Choosing moments to bound the energy of a seven-site cluster with 11 bonds in the Hubbard model

The seven sites have one orbital each, and the 11 bonds are 1–2–3–4–5–6, 1–6, 2–6, 3–5, 3–6, 3–7 and 5–7. The Hamiltonian is H = −t Σ hᵢⱼ + U Σ nᵢ↑nᵢ↓, where hᵢⱼ = Σσ (c†ᵢσ cⱼσ + h.c.) hops along a bond. Here t = 1 and U = 8, so energies are in units of t.

E₀ is the lowest energy of this finite lattice model with eight electrons. Which of 10 families of constraints raise a lower bound on it most cheaply?

Bounds are rounded outwards (lower ones down, upper ones up), and in the table of candidates, shares between 1.5% and 2% are rounded down. Unless stated otherwise, gaps and percentages come from the printed numbers.

The one-electron levels are −3.448, −1.492, 0, 0.452, 0.756, 1.596 and 2.135, so eight free electrons close a shell below a gap of 0.304, at a total of −8.98. With the interaction, the best determinant found, with Sᶻ = 1, gives E₀ ≤ 4.200, and a Lanczos vector of spin 0 over 1225 determinants gives E₀ ≤ 3.509. Their difference, 0.691, serves as the correlation energy.

A ground state makes the matrix ⟨A†B⟩ positive semidefinite for A, B in any list of operators, and has ⟨A†(Σnᵢ − 8)⟩ = 0, so the least ⟨H⟩ under these conditions is a lower bound. The first list has 1, cᵢσ, nᵢ, nᵢ↑nᵢ↓, cᵢ↑cᵢ↓, the spins Sᵢ and their adjoints. Averaging over spin rotations and the symmetry (4↔7) leaves 123 unknown moments, and the bound is −0.898. No state has the optimal moments found. They make site 6 empty, single and double with probabilities p₀ = 0.000, p₁ = 1.000 and p₂ = 0.000, for which Cauchy–Schwarz limits √(⟨h₁₆⟩² + ⟨h₂₆⟩² + ⟨h₃₆⟩² + ⟨h₅₆⟩²) to √(8p₁)(√p₀ + √p₂) = 0.00, yet they have √(1.576² + 0.258² + 0.065² + 1.076²) = 1.93.

At site 2 the equations of motion are
  [c₂↑, H] = −c₁↑ − c₃↑ − c₆↑ + 8n₂↓c₂↑,
  [n₂↓c₂↑, H] = 8n₂↓c₂↑ − (n₂↓c₁↑ − S⁻₂c₁↓ + c†₁↓c₂↑c₂↓) − (n₂↓c₃↑ − S⁻₂c₃↓ + c†₃↓c₂↑c₂↓) − (n₂↓c₆↑ − S⁻₂c₆↓ + c†₆↓c₂↑c₂↓).
They suggest some of these 10 candidates, each taken together with adjoints, spin-rotated images and i ↔ j:
- Hubbard operators: nᵢ↓cᵢ↑ on the 7 sites
- bond hops: c†ᵢσ cⱼσ′ on the 11 bonds
- spin-dressed electrons: Sᶻᵢcⱼ↑ + S⁻ᵢcⱼ↓ on the 11 bonds
- charge-dressed electrons: nᵢcⱼ↑ on the 11 bonds
- spin-3/2 operators: S⁺ᵢcⱼ↓ on the 11 bonds
- electron triples: cᵢ↑cᵢ↓cⱼ↑ on the 11 bonds
- distant spin dressings: Sᶻᵢcₖ↑ + S⁻ᵢcₖ↓ on the 8 pairs i, k two bonds apart
- distant pairs: cᵢσ cₖσ′ on the 8 pairs i, k two bonds apart
- two-site density matrices: ρ ⪰ 0 on the 11 bonds
- three-site density matrices: ρ ⪰ 0 on the 18 connected triples

Each round tries every candidate left. The table gives the share of the remaining gap that it closes, and in brackets the moments that it adds. Of those that close at least 2% and a third of the round's largest share, the best per added moment is kept. A row ends when its family is kept. We stop after six rounds. Figures for sets whose bounds aren't printed use unrounded values.

candidate | round 1 | round 2 | round 3 | round 4 | round 5 | round 6
Hubbard operators | 62% (47)
bond hops | 61% (235) | 20% (217) | 8% (217) | 1.6% (165) | 2% (135) | 1% (95)
spin-dressed electrons | 0% (237) | 67% (262) | 52% (262)
charge-dressed electrons | 24% (223) | 31% (248) | 7% (248) | 15% (367) | 17% (420)
spin-3/2 operators | 0% (212) | 0% (194) | 1% (194) | 5% (54) | 1% (8) | 1% (8)
electron triples | 0% (224) | 1.8% (206) | <0.1% (206) | 1% (184) | 0.4% (184) | 1% (162)
distant spin dressings | 0% (124) | 17% (150) | 16% (150) | 15% (260)
distant pairs | 4% (71) | 0% (60) | 1.5% (60) | 2% (60) | 0% (52) | 0% (52)
two-site density matrices | 33% (27) | 33% (0)
three-site density matrices | 71% (944) | 59% (900) | 39% (900) | 29% (738) | 23% (702) | 18% (570)

round | added | moments | largest block | seconds for the kept set | E₀ ≥ | gap/correlation energy
1 | Hubbard operators | 170 | 12 | 0.04 | 1.848 | 240%
2 | two-site density matrices | 170 | 12 | 0.1 | 2.388 | 162%
3 | spin-dressed electrons | 432 | 30 | 0.2 | 2.972 | 78%
4 | distant spin dressings | 692 | 41 | 0.4 | 3.050 | 66%
5 | charge-dressed electrons | 1112 | 59 | 1.5 | 3.126 | 55%
6 | three-site density matrices | 1682 | 59 | 3.6 | 3.194 | 46%

The spin-dressed electrons work together with the Hubbard operators: they raise the bound by under 0.001 in round 1, but by 1.120 in round 2. Once the Hubbard operators are in, the gain from bond hops falls from 2.691 to 0.325. Leaving one family out of the final set multiplies its gap by 2.4 (Hubbard operators), 1.00 (two-site density matrices), 1.85 (spin-dressed electrons), 1.09 (distant spin dressings), 1.12 (charge-dressed electrons) and 1.22 (three-site density matrices).

Here are some uncertified moments of the optima found, beside the symmetry-averaged trial state's. Some spin correlations are left out.

moment | round 1 | round 2 | round 6 | trial state
⟨n₁⟩ | 1.151 | 1.118 | 1.112 | 1.072
⟨n₂⟩ | 1.162 | 1.172 | 1.156 | 1.127
⟨n₃⟩ | 1.169 | 1.193 | 1.174 | 1.202
⟨n₄⟩ | 1.093 | 1.080 | 1.111 | 1.153
⟨n₅⟩ | 1.173 | 1.185 | 1.178 | 1.203
⟨n₆⟩ | 1.159 | 1.173 | 1.158 | 1.089
⟨n₁↑n₁↓⟩ | 0.161 | 0.136 | 0.130 | 0.099
⟨n₂↑n₂↓⟩ | 0.176 | 0.197 | 0.177 | 0.146
⟨n₃↑n₃↓⟩ | 0.181 | 0.223 | 0.211 | 0.239
⟨n₄↑n₄↓⟩ | 0.105 | 0.098 | 0.124 | 0.160
⟨n₅↑n₅↓⟩ | 0.186 | 0.211 | 0.202 | 0.229
⟨n₆↑n₆↓⟩ | 0.172 | 0.202 | 0.187 | 0.133
⟨h₁₂⟩ | 0.795 | 0.707 | 0.537 | 0.378
⟨h₁₆⟩ | 0.746 | 0.701 | 0.675 | 0.861
⟨h₂₃⟩ | 0.590 | 0.824 | 0.780 | 0.806
⟨h₂₆⟩ | 0.627 | 0.501 | 0.411 | 0.290
⟨h₃₄⟩ | 0.642 | 0.654 | 0.568 | 0.492
⟨h₃₅⟩ | 0.447 | 0.331 | 0.386 | 0.495
⟨h₃₆⟩ | 0.404 | 0.438 | 0.383 | 0.355
⟨S₁·S₂⟩ | – | – | −0.113 | −0.026
⟨S₁·S₆⟩ | – | – | −0.245 | −0.506
⟨S₂·S₃⟩ | – | – | −0.284 | −0.363
⟨S₂·S₆⟩ | – | – | 0.036 | 0.042
⟨S₃·S₄⟩ | – | – | −0.146 | −0.055
⟨S₃·S₅⟩ | – | – | 0.068 | 0.053

With the multipliers checked in interval arithmetic, the families kept give 3.194 ≤ E₀ ≤ 3.509. For other values of U, here is the bracket with the first list and Hubbard operators, and the share of it that one more family closes.

U | −8 | −2 | 1 | 2 | 4 | 16
E₀ ≤ | −34.960 | −14.338 | −6.764 | −4.824 | −1.597 | 12.187
E₀ ≥ | −35.875 | −14.814 | −6.978 | −5.339 | −2.700 | 10.245
bond hops | 15% | 16% | 24% | 26% | 24% | 15%
spin-dressed electrons | 18% | 30% | 69% | 69% | 66% | 70%
charge-dressed electrons | 58% | 39% | 29% | 22% | 24% | 44%
spin-3/2 operators | 0% | 0% | 0% | 0% | 0% | 0%
electron triples | 0% | 0% | 0% | 0% | 0% | 9%
distant spin dressings | 4% | 13% | 28% | 22% | 23% | 14%
distant pairs | 0% | 0% | 0% | 0% | 0% | 0%
two-site density matrices | 11% | 2% | 4% | 8% | 19% | 52%
three-site density matrices | 60% | 42% | 40% | 47% | 51% | 69%